Blume–Capel model on the square lattice, with J₁, J₂, J₃, J₄, J₅ and D

The infinite square lattice consists of the integer points (x, y), with metric R² = x² + y². Each site has a spin S = 0 or ±1, and H = Σ J SᵢSⱼ + Σ D Sᵢ², counting each pair once, with couplings labelled by symmetry class.

class | R² | example | pairs per site
1 | 1 | (0,0) to (1,0) | 2
2 | 2 | (0,0) to (1,1) | 2
3 | 4 | (0,0) to (2,0) | 2
4 | 5 | (0,0) to (2,1) | 4
5 | 8 | (0,0) to (2,2) | 2

Bound the ground-state energy per site, E₀, for (J₁, J₂, J₃, J₄, J₅, D) = (20, −6, 9, −10, −7, 18), (5, −1, −1, −1, 1, 9), (−10, −2, 2, 3, −4, 17) and (4, 2, 2, 1, 1, 4).

With spatial averages Q = ⟨S²⟩ and C = ⟨SᵢSⱼ⟩, the energy per site is E = 2J₁C₁ + 2J₂C₂ + 2J₃C₃ + 4J₄C₄ + 2J₅C₅ + DQ. An inequality that holds in every state of a small cluster can be averaged over all the cluster's symmetry images. That makes it a linear constraint on these moments in any configuration, periodic or not. Below, a, b, c, … are the values on a cluster's sites, in order, and brackets give the classes of their pairs. Each step adds a constraint that the last optimum violates, and minimizes E again. The steps were picked from a wider search, with the final certificate known.

For (20, −6, 9, −10, −7, 18), E = 18Q + 40C₁ − 12C₂ + 18C₃ − 40C₄ − 14C₅. Term by term, E ≥ −124 at the moments (Q, C₁, C₂, C₃, C₄, C₅) = (0, −1, 1, −1, 1, 1).
On the pair a (0,0), b (2,1) [in class 4], the integer N = b−a has ⟨N⟩ = 0 and ⟨N²⟩ = 2Q − 2C₄, so N(N−1) ≥ 0 gives L₁ = Q − C₄ ≥ 0. It was −1 at the last optimum; now linear programming gives E ≥ −106 at (1, −1, 1, −1, 1, 1).
On the triangle a (0,0), b (2,0), c (1,2) [ab in class 3; ac, bc in 4], (a+b−2c)(a+b−2c−1) ≥ 0 gives L₂ = 3Q + C₃ − 4C₄ ≥ 0. It was −2; now E ≥ −86 at (1, −1, 1, −1, 1/2, 1).
On (0,0), (1,0), (2,2) [ab in 1; bc in 4; ac in 5], (a+b−2c)(a+b−2c−1) ≥ 0 gives L₃ = 3Q + C₁ − 2C₄ − 2C₅ ≥ 0. It was −1; now E ≥ −79 at (1, −1, 1, −1, 1/2, 1/2).
On (0,0), (2,0), (1,1) [ac, bc in 2; ab in 3], (2c−a−b)(2c−a−b−1) ≥ 0 gives L₄ = 3Q − 4C₂ + C₃ ≥ 0. It was −2; now E ≥ −73 at (1, −1, 1/2, −1, 1/2, 1/2).
On (0,0), (1,0), (2,0) [ab, bc in 1; ac in 3], ab + ac + bc ≥ −1 in all 3³ states, so L₅ = 1 + 2C₁ + C₃ ≥ 0. It was −2; now E ≥ −56 at (1, −1, 1, 1, 1, 0).
On the sites of L₃, ab − ac − bc ≥ −1 in all 3³ states, so L₆ = 1 + C₁ − C₄ − C₅ ≥ 0. It was −1; now E ≥ −42 at (1, −1, 1, 1, 1, −1).
On a (1,0), b (2,0), c (0,1), d (0,2) [ab, cd in 1; ac in 2; ad, bc in 4; bd in 5], N = a+b−c−d has ⟨N⟩ = 0 and ⟨N²⟩ = 4Q + 4C₁ − 2C₂ − 4C₄ − 2C₅, so N(N−1) ≥ 0 gives L₇ = 2Q + 2C₁ − C₂ − 2C₄ − C₅ ≥ 0. It was −2; now E ≥ −33 at (1, 0, 1/2, −1, 1/2, 1/2).
On the sites of L₂, ab − ac − bc ≥ −1 in all 3³ states, so L₈ = 1 + C₃ − 2C₄ ≥ 0. It was −1; now E ≥ −122/5 at (1, −1/5, 3/5, −3/5, 1/5, 3/5).
On the square a (0,−1), b (−1,0), c (1,0), d (0,1) [ab, ac, bd, cd in 2; ad, bc in 3], N = b+c−a−d has ⟨N⟩ = 0 and ⟨N²⟩ = 4Q − 8C₂ + 4C₃, so N(N−1) ≥ 0 gives L₉ = Q − 2C₂ + C₃ ≥ 0. It was −4/5; now E ≥ −70/3 at (1, −1/3, 1/3, −1/3, 1/3, 1/3).
The certificate is E + 70/3 = (25/3)L₅ + (14/3)L₆ + (28/3)L₇ + (25/3)L₈ + (4/3)L₉ + 2(1 − Q), in which no term is negative. From above, a search of periodic cells suggests S = −1 where x − y ≡ 0 mod 3; otherwise S = +1 (3-site cell). Per cell SᵢSⱼ sums to −2 over 6, 2 over 6, −2 over 6, 4 over 12 and 2 over 6 pairs, which matches the optimum, so E₀ = −70/3.
Relative to the ordering energy (a uniformly random configuration’s energy minus this one’s), 12 + 70/3 = 106/3, the gap went 285%, 234%, 177%, 158%, 141%, 92%, 53%, 27%, 3.0%, 0, and dropping one constraint reopens it to 47% (L₅), 5.3% (L₆), 53% (L₇), 19% (L₈) or 3.0% (L₉). For general couplings the multipliers are (2J₁ + J₂ + 2J₃ + 2J₄ + J₅)/3 on L₅, (2J₂ + 4J₃ + 4J₄ − 2J₁ − 10J₅)/3 on L₆, (2J₁ − 2J₂ − 4J₃ − 4J₄ + 4J₅)/3 on L₇, (J₂ + 2J₃ + J₅ − J₁ − 4J₄)/3 on L₈, (2J₃ + 2J₄ − J₁ − 2J₂ − 2J₅)/3 on L₉ and J₁ − 2J₂ − 2J₃ − 2J₄ + 2J₅ − D on (1 − Q). Varying J₅ alone, the proof holds for −8 ≤ J₅ ≤ −28/5.

For (5, −1, −1, −1, 1, 9), E = 9Q + 10C₁ − 2C₂ − 2C₃ − 4C₄ + 2C₅. With L₁ to L₉, E ≥ −12 at (0, −1, 1/4, 1, −5/8, −1).
On (0,0), (1,1) [in class 2], (b−a)(b−a−1) ≥ 0 gives L₁₀ = Q − C₂ ≥ 0. It was −1/4, but (0, −1, 0, 1, −1/2, −1) still reaches −12.
On (0,0), (2,0) [in class 3], (a−b)(a−b−1) ≥ 0 gives L₁₁ = Q − C₃ ≥ 0. It was −1; now E ≥ −7 at (0, −1/2, 0, 0, 0, −1).
On (0,0), (2,2) [in class 5], a² + b² + 2ab ≥ 0 in all 3² states, so L₁₂ = Q + C₅ ≥ 0. It was −1, but (1, −1, 1, 1, 0, −1) still reaches −7.
On (0,0), (1,1), (2,2) [ab, bc in 2; ac in 5], a² + c² − ab + 2ac − bc ≥ 0 in all 3³ states, so L₁₃ = Q − C₂ + C₅ ≥ 0. It was −1, but (1, −1, 0, 1, 1/2, −1) still reaches −7.
On the square a (0,0), b (2,0), c (0,2), d (2,2) [ab, ac, bd, cd in 3; ad, bc in 5], N = a−b−c+d has ⟨N⟩ = 0 and ⟨N²⟩ = 4Q − 8C₃ + 4C₅, so N(N−1) ≥ 0 gives L₁₄ = Q − 2C₃ + C₅ ≥ 0. It was −2; now E ≥ −3 at (0, −1/2, 0, 0, −1/2, 0).
On the sites of L₅, a² + 2b² + c² + 3ab + 2ac + 3bc ≥ 0 in all 3³ states, so L₁₅ = 2Q + 3C₁ + C₃ ≥ 0. It was −3/2; now E ≥ −44/21 at (16/21, −11/21, 2/21, 1/21, 11/21, −2/3).
On a (−1,−1), b (0,0), c (1,0), d (0,1), add these lines, whose means follow the arrows:
  3b² + a² + c² + d² → 6Q
  4(bc + bd) → 8C₁
  2cd − 5ab → −3C₂
  −3(ac + ad) → −6C₄
Over 3⁴ states the least sum is −1, so L₁₆ = 1 + 6Q + 8C₁ − 3C₂ − 6C₄ ≥ 0. It was −43/21; now E ≥ −3/4 at (3/4, −1/2, 0, 0, 1/4, −3/4).
On the square a (0,0), b (1,0), c (0,1), d (1,1), add:
  a² + b² + c² + d² → 4Q
  2(ab + ac + bd + cd) → 8C₁
  2(ad + bc) → 4C₂
Over 3⁴ states the least sum is 0, so L₁₇ = Q + 2C₁ + C₂ ≥ 0. It was −1/4; now E ≥ −2/3 at (1/3, −1/4, 1/6, 1/12, 1/12, −1/6).
The certificate is E + 2/3 = (1/3)L₁₃ + (5/3)L₁₄ + (4/3)L₁₅ + (2/3)L₁₆ + (1/3)L₁₇. Take S = −1 where 3x + 2y ≡ 0, 1 mod 6; S = +1 for 3, 4; otherwise S = 0 (6-site cell). Per cell SᵢSⱼ sums to −6 over 12, 4 over 12, 2 over 12, 0 over 24 and −4 over 12 pairs, and the moments are (2/3, −1/2, 1/3, 1/6, 0, −1/3), so E₀ = −2/3.
Relative to the ordering energy, 6 + 2/3 = 20/3, the gap went 170%, 170%, 95%, 95%, 95%, 35%, 21%, 1.3%, 0, and dropping one constraint reopens it to 1.3% (L₁₃), 25% (L₁₄), 2.5% (L₁₅), 17% (L₁₆) or 1.3% (L₁₇). The simpler choice of S = −1 where 2x + y ≡ 0, 1 mod 4; otherwise S = +1 (4-site cell) has moments (1, −1/2, 0, 0, 1/2, −1), so the certificate's nonzero term is L₁₅ = 1/2, and it lies (4/3)·(1/2) = 2/3 above the lower bound.

For (−10, −2, 2, 3, −4, 17), E = 17Q − 20C₁ − 4C₂ + 4C₃ + 12C₄ − 8C₅. With L₁ to L₁₇, E ≥ −42 at (0, 1, −1/2, −1, −1, 1).
On (0,0), (1,0) [in class 1], (a−b)(a−b−1) ≥ 0 gives L₁₈ = Q − C₁ ≥ 0. It was −1; now E ≥ −27 at (1, 1, 0, −1, −1, 1).
On the sites of L₃, (b+c−2a)(b+c−2a−1) ≥ 0 gives L₁₉ = 3Q − 2C₁ + C₄ − 2C₅ ≥ 0. It was −2; now E ≥ −19 at (1, 1, 0, −1, −1, 0).
On the sites of L₅, (a−2b+c)(a−2b+c−1) ≥ 0 gives L₂₀ = 3Q − 4C₁ + C₃ ≥ 0. It was −2; now E ≥ −131/9 at (1, 8/9, 7/9, 5/9, −1, 1/9).
On a (1,0), b (2,0), c (0,1), d (0,2), add:
  2(b² + d²) + a² + c² → 6Q
  −3(ab + cd) → −6C₁
  −2ac → −2C₂
  3(ad + bc) → 6C₄
  −4bd → −4C₅
Over 3⁴ states the least sum is 0, so L₂₁ = 3Q − 3C₁ − C₂ + 3C₄ − 2C₅ ≥ 0. It was −11/3; now E ≥ −3 at (1, 1/2, 0, −1, −1, −3/4).
On the sites of L₅, a² + c² − ab + 2ac − bc ≥ 0 in all 3³ states, so L₂₂ = Q − C₁ + C₃ ≥ 0. It was −1/2; now E ≥ −5/3 at (1, 2/3, 1/3, −1/3, −2/3, −2/3).
On the sites of L₅, a² + 2b² + c² − 3ab + 2ac − 3bc ≥ 0 in all 3³ states, so L₂₃ = 2Q − 3C₁ + C₃ ≥ 0. It was −1/3; now E ≥ −1 at (1, 1/2, 1/4, −1/2, −11/12, −3/4).
On the sites of L₅, −ab + ac − bc ≥ −1 in all 3³ states, so L₂₄ = 1 − 2C₁ + C₃ ≥ 0. It was −1/2; now E ≥ −2/3 at (2/3, 1/3, 1/6, −1/3, −11/18, −1/2).
The certificate is E + 2/3 = 4L₂₁ + (5/3)L₂₂ + (5/3)L₂₃ + (2/3)L₂₄. Take S = −1 where x − y ≡ 0, 1 mod 6; S = +1 for 3, 4; otherwise S = 0 (6-site cell). Per cell SᵢSⱼ sums to 4 over 12, 2 over 12, −4 over 12, −4 over 24 and 2 over 12 pairs, and the moments are (2/3, 1/3, 1/6, −1/3, −1/6, 1/6), so E₀ = −2/3.
Relative to the ordering energy, 34/3 + 2/3 = 12, the gap went 344%, 219%, 153%, 116%, 19%, 8.3%, 2.8%, 0, and dropping one constraint reopens it to 106% (L₂₁), 6.9% (L₂₂), 2.8% (L₂₃) or 2.8% (L₂₄). The simpler choice of S = 0 everywhere has moments (0, 0, 0, 0, 0, 0), so the certificate's nonzero term is L₂₄ = 1, and it lies (2/3)·1 = 2/3 above the lower bound.

For (4, 2, 2, 1, 1, 4), E = 4Q + 8C₁ + 4C₂ + 4C₃ + 4C₄ + 2C₅. With L₁ to L₂₄, E ≥ −10 at (1, 0, −1, −1, −1, −1).
On a (0,0), b (1,0), c (2,0), d (0,1), e (1,1), f (2,1), g (0,2), k (1,2), l (2,2), add:
  2e² + a² + b² + c² + d² + f² + g² + k² + l² → 10Q
  3(be + de + ef + ek) + 2(ab + ad + bc + cf + dg + fl + gk + kl) → 28C₁
  3(ae + ce + eg + el) + 2(bd + bf + dk + fk) → 20C₂
  2(ac + ag + bk + cl + df + gl) → 12C₃
  2(af + ak + bg + bl + cd + ck + dl + fg) → 16C₄
  2(al + cg) → 4C₅
Over 3⁹ states the least sum is 0, so L₂₅ = 5Q + 14C₁ + 10C₂ + 6C₃ + 8C₄ + 2C₅ ≥ 0. It was −21; now E ≥ −1/3 at (53/78, −17/52, 1/6, −9/26, 17/52, −20/39).
On a (1,−1), b (0,0), c (1,0), d (2,0), e (−1,1), f (0,1), g (1,1), k (0,2), l (2,2), add:
  3(b² + d² + k²) + 2(a² + c² + e² + f²) + g² → 18Q
  4(bc + bf + cd + fk) + 2(ac + cg + ef + fg) → 24C₁
  4cf − gl → 3C₂
  6(bd + bk) + 2(ag + eg) + dl + kl → 18C₃
  4(ck + df) + 2(af + ce) → 12C₄
  6dk + 4ae + bl → 11C₅
Over 3⁹ states the least sum is 0, so L₂₆ = 18Q + 24C₁ + 3C₂ + 18C₃ + 12C₄ + 11C₅ ≥ 0. It was −239/78; now E ≥ −26/317 at (292/317, −145/317, 13/317, −27/317, 145/317, −279/317).
On the sites of L₂₆, add:
  2(a² + c² + d² + e² + f² + g² + k²) + b² + l² → 16Q
  4(cg + fg) + 2(ac + bc + bf + cd + ef + fk) → 20C₁
  4cf + bg − 3gl → 2C₂
  2(ag + bd + bk + eg) → 8C₃
  2(af + ce + ck + df) − 2(cl + fl) → 4C₄
  4(ae + dk) → 8C₅
Over 3⁹ states the least sum is 0, so L₂₇ = 8Q + 10C₁ + C₂ + 4C₃ + 2C₄ + 4C₅ ≥ 0. It was −35/317; now E ≥ −8/111 at (106/111, −50/111, 4/111, −11/111, 50/111, −34/37).
On the sites of L₂₆, add:
  2(a² + d² + e² + k²) + b² + c² + f² + g² → 12Q
  2(ac + bc + bf + cd + cg + ef + fg + fk) → 16C₁
  3cf − gl → 2C₂
  3(bd + bk) + 2(ag + eg) + dl + kl → 12C₃
  2(af + ce + ck + df) → 8C₄
  4(ae + dk) + bl → 9C₅
Over 3⁹ states the least sum is −1, so L₂₈ = 1 + 12Q + 16C₁ + 2C₂ + 12C₃ + 8C₄ + 9C₅ ≥ 0. It was −59/111; now E ≥ −34/593 at (2021/2965, −1921/5930, −17/2965, −479/2965, 1243/2965, −3/5).
On a cluster of 9 sites, optimized weights (not listed), checked on all 3⁹ states, give L₂₉ = 3 + 89Q + 118C₁ + 9C₂ + 64C₃ + 22C₄ + 44C₅ ≥ 0. It was −6314/2965; now E ≥ −302/6315 at (5377/6315, −2189/4210, 1547/6315, 84/2105, 242/1263, −3/5).
On the sites of L₂₆, add:
  2(a² + d² + e² + k²) + b² + c² + f² + g² → 12Q
  2(ac + bc + bf + cd + cg + ef + fg + fk) → 16C₁
  3cf − gl → 2C₂
  2(ag + bd + bk + eg) → 8C₃
  2(af + ce + ck + df) → 8C₄
  4(ae + dk) + bl → 9C₅
Over 3⁹ states the least sum is −1, so L₃₀ = 1 + 12Q + 16C₁ + 2C₂ + 8C₃ + 8C₄ + 9C₅ ≥ 0. It was −336/2105; now E ≥ −86/1815 at (1381/1815, −521/1210, 287/1815, 0, 38/165, −3/5).
The certificate is E + 86/1815 = (134/363)L₂₅ + (86/1815)L₂₆ + (20/363)L₂₇ + (17/605)L₂₈ + (2/363)L₂₉ + (1/363)L₃₀. Take S = 0 everywhere. Per cell SᵢSⱼ sums to 0 over 2, 0 over 2, 0 over 2, 0 over 4 and 0 over 2 pairs, and the moments are (0, 0, 0, 0, 0, 0), so −86/1815 ≤ E₀ ≤ 0. The gap, (17/605)·1 + (2/363)·3 + (1/363)·1 = 86/1815, comes from L₂₈ = 1, L₂₉ = 3 and L₃₀ = 1. The search did not close it.
Relative to the ordering energy, 8/3, the gap went 375%, 13%, 3.1%, 2.7%, 2.2%, 1.8%, 1.8%, and dropping one constraint widens it to 183% (L₂₅), 3.6% (L₂₆), 2.0% (L₂₈) or 2.2% (L₂₉). Dropping another loses only 0.011% (L₂₇) or 0.016% (L₃₀) of that energy.

The searches whose results were kept took 2 s.